Density-matrix bounds for the phosphinomethyl cation (H₂CPH₂⁺) as it twists about C–P, (8e, 8o)

The model geometry is planar C2v, with these bond lengths in Å: C–P 1.63; C–H1, C–H2 1.09; P–H3, P–H4 1.40. Angles: H1–C–P 121°, H3–P–C 121°. From there the two halves turn rigidly about C–P, until the dihedral H1–C–P–H3 is θ = 0°, 20°, 40°, 55°, 70°, 80° and 90°. At each point H is the Coulomb Hamiltonian of 8 electrons in the 8 natural orbitals of a ¹A CASSCF/def2-SVP solution, with 8 inner orbitals (5 a, 3 b) kept full. This finite model is defined by its integrals in double precision, and its lower bounds say nothing about the continuum.

Orbitals at 0° (C2 labels; main atomic weights):
1 (a): σ(C–P, P–H); P 3s 57%, H3/H4 1s 19%
2 (b): σ(P–H); H3/H4 1s 49%, P 3p 47%
3 (a): σ(C–P); P 3p 43%, C 2p 28%
4 (b): π(C–P); P 3p 57%, C 2p 42%
5 (b): π*(C–P); C 2p 57%, P 3p 42%
6 (a): σ*(C–P, P–H); H3/H4 1s 38%, P 3s 38%
7 (a): σ*(C–P); P 3p 52%, H3/H4 1s 19%
8 (b): σ*(P–H); H3/H4 1s 48%, P 3p 46%

E(θ) is H's lowest singlet eigenvalue, in millihartree (mEh) from −380.472 hartree. The correlation energy will mean its depth below Φ, the closed-shell determinant of these orbitals with most weight in that state (or the lowest, where none has any). How do the lower bounds hold up along this path, and do MP2 or coupled cluster fall below them?

Energy bounds are rounded outwards (lower ones down, upper ones up), and MP2, CCSD and CCSD(T) energies towards E. The bounds' gaps, and the percentages that follow, come from the printed numbers.

⟨H⟩ is linear in the one- and two-electron density matrices (the moments), so its minimum under conditions that every state obeys is a lower bound, here certified in interval arithmetic. The minimizing moments are called the optimum. With annihilators a, occupations n = a†a and their total N, ⟨B†B⟩ ≥ 0 for any linear combination B of monomials aa (D), a†a† (Q) or a†a (G). For aaa (T1) or a†aa (T2), the three-electron terms cancel in ⟨B†B + BB†⟩ ≥ 0. The moments are spin-invariant, and obey the sum rules ⟨X(N − 8)⟩ = ⟨XS_z⟩ = 0 for X = 1 or a†a.

Full CI gives the trial state Ψ (¹A), which is numerically exact, so the gaps below are the lower bounds' own slack.
θ | natural occupations | weight of Φ | correlation energy | E ≤
0° | 1.98 1.97 1.97 1.90 0.10 0.04 0.02 0.02 | 0.92 | 89.6 | −89.308
20° | 1.98 1.97 1.97 1.90 0.10 0.04 0.02 0.02 | 0.92 | 90.5 | −83.107
40° | 1.98 1.97 1.97 1.88 0.12 0.04 0.02 0.02 | 0.90 | 93.6 | −64.889
55° | 1.98 1.97 1.97 1.83 0.17 0.04 0.02 0.02 | 0.88 | 98.2 | −44.242
70° | 1.98 1.97 1.97 1.71 0.29 0.04 0.02 0.02 | 0.82 | 107 | −19.879
80° | 1.98 1.97 1.97 1.48 0.52 0.04 0.02 0.02 | 0.71 | 120 | −5.128
90° | 1.98 1.98 1.97 1.00 1.00 0.04 0.02 0.02 | < 0.01 | 233 | 1.478
At 90°, Φ's low weight depends on the choice of orbitals: Ψ's leading configuration has two open shells, and mixing those gives a closed-shell determinant with at least half that configuration's weight.
At 90°, Φ is a poor reference. It may lie well above the Hartree–Fock determinant, which would make the relative gaps there look smaller.

Lower bounds, with each gap as a share of the correlation energy:
θ | DQ | DQG | DQG+T1 | DQG+T1+T2
0° | −288.7 (223%) | −105.65 (18%) | −93.52 (4.7%) | −89.612 (0.34%)
20° | −284 (222%) | −99.80 (18%) | −87.44 (4.8%) | −83.418 (0.34%)
40° | −267 (216%) | −82.53 (19%) | −69.60 (5.0%) | −65.218 (0.35%)
55° | −248 (207%) | −62.98 (19%) | −49.46 (5.3%) | −44.598 (0.36%)
70° | −225 (192%) | −40.1 (19%) | −25.83 (5.6%) | −20.297 (0.39%)
80° | −208 (169%) | −25.9 (17%) | −11.47 (5.3%) | −5.622 (0.41%)
90° | −197.7 (85%) | −19.0 (8.8%) | −4.74 (2.7%) | 0.989 (0.21%)
mean seconds | 0.1 | 0.2 | 0.5 | 4.2

Next is the DQG optimum, uncertified. An eigenvalue is the least value of a condition's mean square over B with coefficients of norm 1 (– if above −10⁻⁵).
θ | DQG gap | largest difference from Ψ's occupations | T1 eigenvalue | T2 eigenvalue | gap closed by T1
0° | 16.342 | 0.011 | −0.0093 | −0.014 | 74%
20° | 16.693 | 0.012 | −0.0096 | −0.015 | 74%
40° | 17.641 | 0.014 | −0.010 | −0.015 | 73%
55° | 18.738 | 0.017 | −0.011 | −0.016 | 72%
70° | 20.221 | 0.018 | −0.011 | −0.016 | 71%
80° | 20.772 | 0.0096 | −0.011 | −0.015 | 69%
90° | 20.478 | 0.0098 | −0.011 | −0.015 | 70%

At 0°, Ψ has the leading weights |22220000⟩ 0.919, |22202000⟩ 0.038, |22111010⟩ 0.0055 (digits are occupations of that point's natural orbitals, in order). The DQG optimum violates T1, for example on orbitals 1 [σ(C–P, P–H)], 4 [π(C–P)], 5 [π*(C–P)], 6 [σ*(C–P, P–H)] and 7 [σ*(C–P)]. Take B₁ = a₇↑a₆↑a₄↓ and B₂ = a₇↑a₅↑a₁↓ (braces are anticommutators).
rounded mean of | Ψ | DQG
{B₁†, B₁} = n₄↓n₆↑n₇↑ + (1−n₄↓)(1−n₆↑)(1−n₇↑) = 1 − n₄↓ − n₆↑ − n₇↑ + n₄↓n₆↑ + n₄↓n₇↑ + n₆↑n₇↑ | 0.0418 | 0.0422
{B₂†, B₂} = n₁↓n₅↑n₇↑ + (1−n₁↓)(1−n₅↑)(1−n₇↑) | 0.0057 | 0.0005
{B₁†, B₂} = [n₇↑ + (1−n₇↑)]a†₄↓a†₆↑a₅↑a₁↓ = a†₄↓a†₆↑a₅↑a₁↓ | −0.0086 | −0.0126
In the last column the cross term's size exceeds the Cauchy–Schwarz limit √(0.0422×0.0005) = 0.0046. For B = B₁ + 3B₂, ⟨B†B + BB†⟩ = 0.0422 + 9×0.0005 − 6×0.0126 = −0.0289, against 0.0415 in Ψ. Alone, this 2×2 block gives E ≥ −105.49, closing 1.0% of the gap.

That optimum also violates T2, for example on orbitals 1 [σ(C–P, P–H)], 4 [π(C–P)], 5 [π*(C–P)] and 6 [σ*(C–P, P–H)]. Take B₁ = a†₁↓a₆↑a₅↑, B₂ = a†₆↓a₅↑a₁↑ and B₃ = a†₅↓a₅↑a₄↑.
rounded mean of | Ψ | DQG
{B₁†, B₁} = (1−n₁↓)n₅↑n₆↑ + n₁↓(1−n₅↑)(1−n₆↑) = n₁↓ − n₁↓n₅↑ − n₁↓n₆↑ + n₅↑n₆↑ | 0.9336 | 0.9386
{B₂†, B₂} = n₁↑n₅↑(1−n₆↓) + (1−n₁↑)(1−n₅↑)n₆↓ | 0.0447 | 0.0397
{B₃†, B₃} = n₄↑n₅↑(1−n₅↓) + (1−n₄↑)(1−n₅↑)n₅↓ | 0.0036 | 0.0050
{B₁†, B₂} = [n₅↑ + (1−n₅↑)]a†₆↑a†₆↓a₁↓a₁↑ = a†₆↑a†₆↓a₁↓a₁↑ | −0.0301 | −0.0022
{B₁†, B₃} = [n₅↑ + (1−n₅↑)]a†₅↓a†₆↑a₄↑a₁↓ = a†₅↓a†₆↑a₄↑a₁↓ | −0.0341 | −0.0600
{B₂†, B₃} = −[n₅↑ + (1−n₅↑)]a†₁↑a†₅↓a₆↓a₄↑ = −a†₁↑a†₅↓a₆↓a₄↑ | 0.0086 | 0.0126
For B = B₁ − 3B₂ + 11B₃, the last column gives ⟨B†B + BB†⟩ = 0.9386 + 9×0.0397 + 121×0.0050 + 6×0.0022 − 22×0.0600 − 66×0.0126 = −0.2375, against 0.6343 in Ψ. Alone, this 3×3 block gives E ≥ −105.52, closing 0.8% of the gap.

At 80°, where the DQG gap is largest in mEh, Ψ has the leading weights |22220000⟩ 0.711, |22202000⟩ 0.243, |12211100⟩ 0.0062. The DQG optimum violates T2, for example on orbitals 2 [σ(C–P, P–H)], 3 [σ(P–H)], 6 [σ*(C–P, P–H)], 7 [σ*(P–H)] and 8 [σ*(C–P)]. Take B₁ = a†₃↓a₈↑a₆↑ and B₂ = a†₇↓a₈↑a₂↑.
rounded mean of | Ψ | DQG
{B₁†, B₁} = (1−n₃↓)n₆↑n₈↑ + n₃↓(1−n₆↑)(1−n₈↑) = n₃↓ − n₃↓n₆↑ − n₃↓n₈↑ + n₆↑n₈↑ | 0.966 | 0.973
{B₂†, B₂} = n₂↑(1−n₇↓)n₈↑ + (1−n₂↑)n₇↓(1−n₈↑) | 0.007 | 0.000
{B₁†, B₂} = −[n₈↑ + (1−n₈↑)]a†₆↑a†₇↓a₃↓a₂↑ = −a†₆↑a†₇↓a₃↓a₂↑ | −0.039 | −0.058
In the last column B₂ has a mean square of about zero, which by Cauchy–Schwarz leaves no room for such a cross term. For B = B₁ + 11B₂, ⟨B†B + BB†⟩ = 0.973 + 121×0.000 − 22×0.058 = −0.303, against 0.955 in Ψ. Alone, this 2×2 block gives E ≥ −25.7, closing 1.0% of the gap.

That optimum also violates T1, for example on orbitals 2 [σ(C–P, P–H)], 3 [σ(P–H)], 6 [σ*(C–P, P–H)] and 8 [σ*(C–P)]. Take B₁ = a₆↑a₃↑a₂↑ and B₂ = a₈↑a₃↑a₂↑.
rounded mean of | Ψ | DQG
{B₁†, B₁} = n₂↑n₃↑n₆↑ + (1−n₂↑)(1−n₃↑)(1−n₆↑) = 1 − n₂↑ − n₃↑ − n₆↑ + n₂↑n₃↑ + n₂↑n₆↑ + n₃↑n₆↑ | 0.0070 | 0.0053
{B₂†, B₂} = n₂↑n₃↑n₈↑ + (1−n₂↑)(1−n₃↑)(1−n₈↑) | 0.0042 | −0.0005
{B₁†, B₂} = [n₂↑n₃↑ − (1−n₂↑)(1−n₃↑)]a†₆↑a₈↑ = −(1 − n₂↑ − n₃↑)a†₆↑a₈↑ | −0.0030 | −0.0038
The last column's −0.0005 for B₂ is already impossible, and the cross term makes it worse. For B = B₁ + 2B₂, ⟨B†B + BB†⟩ = 0.0053 − 4×0.0005 − 4×0.0038 = −0.0119, against 0.0118 in Ψ. Alone, this 2×2 block gains next to nothing.

At 90°, Ψ has the leading weights |22211000⟩ 0.955, |21111110⟩ 0.0061, |12211100⟩ 0.0049. The DQG optimum violates T2, for example on orbitals 2, 3 [σ(P–H)], 6 [σ*(C–P, P–H)], 7 [σ*(P–H)] and 8 [σ*(C–P)]. Take B₁ = a†₃↓a₈↑a₆↑ and B₂ = a†₇↓a₈↑a₂↑.
rounded mean of | Ψ | DQG
{B₁†, B₁} = (1−n₃↓)n₆↑n₈↑ + n₃↓(1−n₆↑)(1−n₈↑) = n₃↓ − n₃↓n₆↑ − n₃↓n₈↑ + n₆↑n₈↑ | 0.9669 | 0.9718
{B₂†, B₂} = n₂↑(1−n₇↓)n₈↑ + (1−n₂↑)n₇↓(1−n₈↑) | 0.0074 | 0.0005
{B₁†, B₂} = −[n₈↑ + (1−n₈↑)]a†₆↑a†₇↓a₃↓a₂↑ = −a†₆↑a†₇↓a₃↓a₂↑ | −0.0404 | −0.0598
In the last column the cross term's size exceeds the Cauchy–Schwarz limit √(0.9718×0.0005) = 0.0220. For B = B₁ + 11B₂, ⟨B†B + BB†⟩ = 0.9718 + 121×0.0005 − 22×0.0598 = −0.2833, against 0.9735 in Ψ. Alone, this 2×2 block, the better of two tried, gives E ≥ −18.8, closing 1.0% of the gap.

MP2, CCSD (iterated from the CISD amplitudes) and CCSD(T) are floating-point values for the same H, on the restricted Hartree–Fock solution that Φ relaxes to. A – means that the method was not run, the reference being too poor, or did not converge.
θ | HOMO–LUMO gap (hartree) | MP2 | CCSD | CCSD(T)
0° | 0.52 | −63.4 | −88.51 | −88.98
20° | 0.50 | −56.5 | −82.29 | −82.77
40° | 0.47 | −36.1 | −64.00 | −64.54
55° | 0.42 | −11.9 | −43.25 | −43.87
70° | 0.36 | 20.6 | −18.68 | −19.53
80° | 0.32 | 47.9 | −3.56 | −5.023
90° | – | – | – | –
All the values shown lie above the upper bounds, and so above E.

One point's lower bound and another's upper bound enclose E(90°) − E(0°), which the trial energies put at 90.786.
conditions | at least | at most | width over that
DQG | −19.0 − (−89.308) = 70.308 | 1.478 − (−105.65) = 107.128 | 41%
DQG+T1 | −4.74 − (−89.308) = 84.568 | 1.478 − (−93.52) = 94.998 | 11%
DQG+T1+T2 | 0.989 − (−89.308) = 90.297 | 1.478 − (−89.612) = 91.09 | 0.87%
DQG+T1 proves that 0° is the lowest of these points in this orbital space, whereas DQG cannot rule out 20°.